Bounds on BeHe₂⁶⁺ (isosceles triangle with apex angle 90°, R = 1 bohr) carried over from other molecules

Two electrons move in the continuum around fixed nuclei: Be and He(2) are each a distance R from He(1), at an angle of 90°, where R = 1. In atomic units Ĥ = h₁ + h₂ + 1/r₁₂, with h = −∇²/2 − 4/r_Be − 2/r_He(1) − 2/r_He(2). Energies omit the nuclear repulsion, 4/1 + 8/1 + 8/1.4142 ≈ 17.657. The point group is Cs, with Be at (0.56, 0, 0), He(1) at (−0.34, −0.45, 0) and He(2) at (−0.78, 0.45, 0). How well do certified results for other charges and sizes bound the energy E of its lowest singlet and triplet, with no new integral?

Bounds are rounded outwards (lower ones down, upper ones up), with L/κ and its weighted sum rounded down and the cost of missing charge up. Percentages come from the printed numbers.

Let another molecule have the certified lower bound L, and fit on some of these centres when enlarged κ times. Scaling gives κT − ΣZ/r + 1/r₁₂ ≥ L/κ with its charges Z, where T is the kinetic energy. From a library of solved molecules of comparable charge and size, a linear program picks some, with weights w that use no more repulsion than Ĥ has (Σw ≤ 1), and leave a share t = 1 − Σwκ ≥ 0 of T. If charges totalling z are missing once w is rounded down, they and tT are bounded like a hydrogenic atom, which costs z²/t for singlets and 5z²/(8t) for triplets. Then E is at least Σ wL/κ less that cost. Each row names a molecule, its charges and the centres that it is put on, and κ is the first two centres' distance here over that in the molecule (rounded up if irrational).

singlets of diatomics | L | κ | Z at Be | Z at He(1) | Z at He(2) | L/κ | w
Li₂⁴⁺ (3, 3) on Be, He(1) | −13.512 | 1/1.25 = 0.8 | 3 | 3 | 0 | −16.890 | 0.1
Be₂⁶⁺ (4, 4) on Be, He(2) | −20.757 | 1.414214/1.5 ≈ 0.94281 | 4 | 0 | 4 | −22.017 | 0.374
Be₂⁶⁺ (4, 4) on Be, He(1) | −23.854 | 1/1 = 1 | 4 | 4 | 0 | −23.854 | 0.424
B₂⁸⁺ (5, 5) on Be, He(2) | −34.558 | 1.414214/1 ≈ 1.41422 | 5 | 0 | 5 | −24.437 | 0.1
weighted sum |  | 0.99803294 | 3.992 | 1.996 | 1.996 | −22.4812 | 0.998

With z = 0.008 + 0.004 + 0.004 and t = 0.00196706, E ≥ −22.4812 − 0.1302 = −22.6114.

singlets of up to three centres | L | κ | Z at Be | Z at He(1) | Z at He(2) | L/κ | w
BeLiH⁶⁺ (4, 1, 3) on Be, He(1), He(2) | −20.150 | 1/1 = 1 | 4 | 1 | 3 | −20.150 | 0.5
BeLiH⁶⁺ (4, 3, 1) on Be, He(1), He(2) | −21.756 | 1/1 = 1 | 4 | 3 | 1 | −21.756 | 0.5
weighted sum |  | 1 | 4 | 2 | 2 | −20.9530 | 1

No charge is missing, so E ≥ −20.9530. From above, the library's best singlet trial function for this shape, that of BeHeH⁵⁺ (4, 2, 1) on Be, He(1), He(2), with κ = 1, has T ≤ 13.201, 1/r₁₂ ≤ 2.106 and Σ1/r ≥ 7.149 at Be, 2.247 at He(1) and 1.489 at He(2), so E ≤ 13.201 + (2.106 − 4·7.149 − 2·2.247 − 2·1.489) ≤ −20.761.

triplets of diatomics | L | κ | Z at Be | Z at He(1) | Z at He(2) | L/κ | w
Li₂⁴⁺ (3, 3) on Be, He(1) | −12.860 | 1/1.25 = 0.8 | 3 | 3 | 0 | −16.075 | 0.1
Be₂⁶⁺ (4, 4) on Be, He(2) | −20.686 | 1.414214/1.5 ≈ 0.94281 | 4 | 0 | 4 | −21.941 | 0.374
Be₂⁶⁺ (4, 4) on Be, He(1) | −22.842 | 1/1 = 1 | 4 | 4 | 0 | −22.842 | 0.424
B₂⁸⁺ (5, 5) on Be, He(2) | −34.001 | 1.414214/1 ≈ 1.41422 | 5 | 0 | 5 | −24.043 | 0.1
weighted sum |  | 0.99803294 | 3.992 | 1.996 | 1.996 | −21.9028 | 0.998

With z = 0.008 + 0.004 + 0.004 and t = 0.00196706, E ≥ −21.9028 − 0.0814 = −21.9842.

triplets of up to three centres | L | κ | Z at Be | Z at He(1) | Z at He(2) | L/κ | w
He₃⁴⁺ (2, 2, 2) on Be, He(1), He(2) | −7.376 | 1/2 = 0.5 | 2 | 2 | 2 | −14.752 | 1/3
BHe₂⁷⁺ (5, 2, 2) on Be, He(1), He(2) | −25.538 | 1/0.8 = 1.25 | 5 | 2 | 2 | −20.431 | 2/3
weighted sum |  | 1 | 4 | 2 | 2 | −18.5380 | 1

No charge is missing, so E ≥ −18.5380. From above, the library's best triplet trial function for this shape, that of BHe₂⁷⁺ (5, 2, 2) on Be, He(1), He(2), with κ = 1.25, has T ≤ 17.411, 1/r₁₂ ≤ 1.126 and Σ1/r ≥ 6.308 at Be, 3.539 at He(1) and 2.726 at He(2), so E ≤ 17.411/1.25² + (1.126 − 4·6.308 − 2·3.539 − 2·2.726)/1.25 ≤ −18.165.

Solving this system directly shows the losses. In brackets is each bound's distance from the direct upper bound, relative to the ionization energy (the ion's ground energy, from a separate trial function, less this level's upper bound: −11.511 + 20.787 = 9.276 for ¹A′, −11.511 + 18.224 = 6.713 for ³A′):

spin | direct enclosure | direct, without electron repulsion | carried lower bounds | carried upper bound
singlet | [−20.7872971, −20.7871970] | −23.044 (24%) | −22.6114 (20%), −20.9530 (1.8%) | −20.761 (0.28%)
triplet | [−18.224478, −18.224072] | −19.168 (14%) | −21.9842 (56%), −18.5380 (4.7%) | −18.165 (0.88%)

The carried bounds alone put the triplet at least 2.2230 above the singlet.